Gap of an XYZ ferromagnet at its factorizing field on the body-centred cubic lattice

Spins ½ sit on the body-centred cubic lattice (each site has 8 neighbours). H sums a term h over the bonds: P + (1/2)Q, where P projects on |↑↑⟩ − 2|↓↓⟩ and Q on the singlet. Bound the least nonzero level Δ in the limit of large tori.

All bounds are rounded outwards (lower ones down, upper ones up). The percentage width comes from the printed bounds.

In Pauli matrices, h = 3/8 − (13/40)XX′ + (3/40)YY′ + (1/8)ZZ′ − (3/20)(Z + Z′). The two uniform products of |↑⟩ ± (√2/2)|↓⟩ have zero energy, and overlap by 1/3 per site.

Upper bounds. Call one ground state's spin 0 and the orthogonal spin 1. Then h gives 01 the energy 13/20 and 11 the energy 1/5, with amplitude 3/20 for 01 ↔ 10 and −√2/5 for 01 ↔ 11. Waves of a few flips become orthogonal to both ground states on large tori. One flip spread evenly over all sites costs 8 × 4/5 = 32/5. The normalized uniform waves of one flip and two on bonds have the matrix [[32/5,−4√2/5], [−4√2/5,93/10]], whose lowest level gives Δ ≤ 6.02. The best one-flip Bloch wave found gives Δ ≤ 4.00001. Allowing up to 4 moves away from one flip gains nothing in the first 6 digits.

Lower bounds come from H² ≥ γH. In H², products of disjoint bonds are ≥ 0, and adjacent ones obey {h,h′} ≥ −c(h + h′), with c set by the worse parity sector of three spins:
on ↓↑↑, ↑↓↑, ↑↑↓, ↓↓↓: h + h′ = [[9,−5,0,−8], [−5,10,−5,0], [0,−5,9,−8], [−8,0,−8,32]]/20, {h,h′} = [[40,−45,89,−168], [−45,50,−45,80], [89,−45,40,−168], [−168,80,−168,512]]/400, c = 49/180
Also (1/2)h ≤ h² ≤ h. So each bond is left with γ = 1/2 − 14 × 49/180 ≈ −3.3, which proves nothing.

Knabe's argument squares the star of bonds at each site, which counts each adjacent pair once and each h² twice. The star of 8 has gap ≥ 0.597. Then each bond is left with γ = 0.597 + 0.597 − 1, and Δ ≥ 0.194.
The squares of bonds have gap 9/10. Square each instead, with weight 1/3 so that no product is overcounted, correct the count of h², and pay c for the adjacent pairs left over. Then each bond is left with γ = 4 × 0.9 − 3 − 6 × 49/180 ≈ −1.0, which proves nothing.

A semidefinite program instead splits H² − γH, sharing out its nearby products and each P and Q among clusters so that every cluster's operator is ≥ 0:
clusters added | shapes so far | unknown weights | Δ ≥ | seconds
three connected sites | 3 | 6 | fails (≈ −3.1) | 0.02
a site with its neighbours and all their mutual bonds | 4 | 11 | 0.464 | 3
loops of 4 sites | 6 | 20 | 2.13 | 3
all connected sets of 4 | 16 | 89 | 2.13 | 3
all connected sets of 5 | 77 | 809 | 2.85 | 6
two loops with a common bond, up to 7 sites | 82 | 924 | 3.99977 | 6
Without the products of disjoint bonds, the last row would give 0.464.

So 3.99977 ≤ Δ ≤ 4.00001, a width of 0.0060% of the upper bound.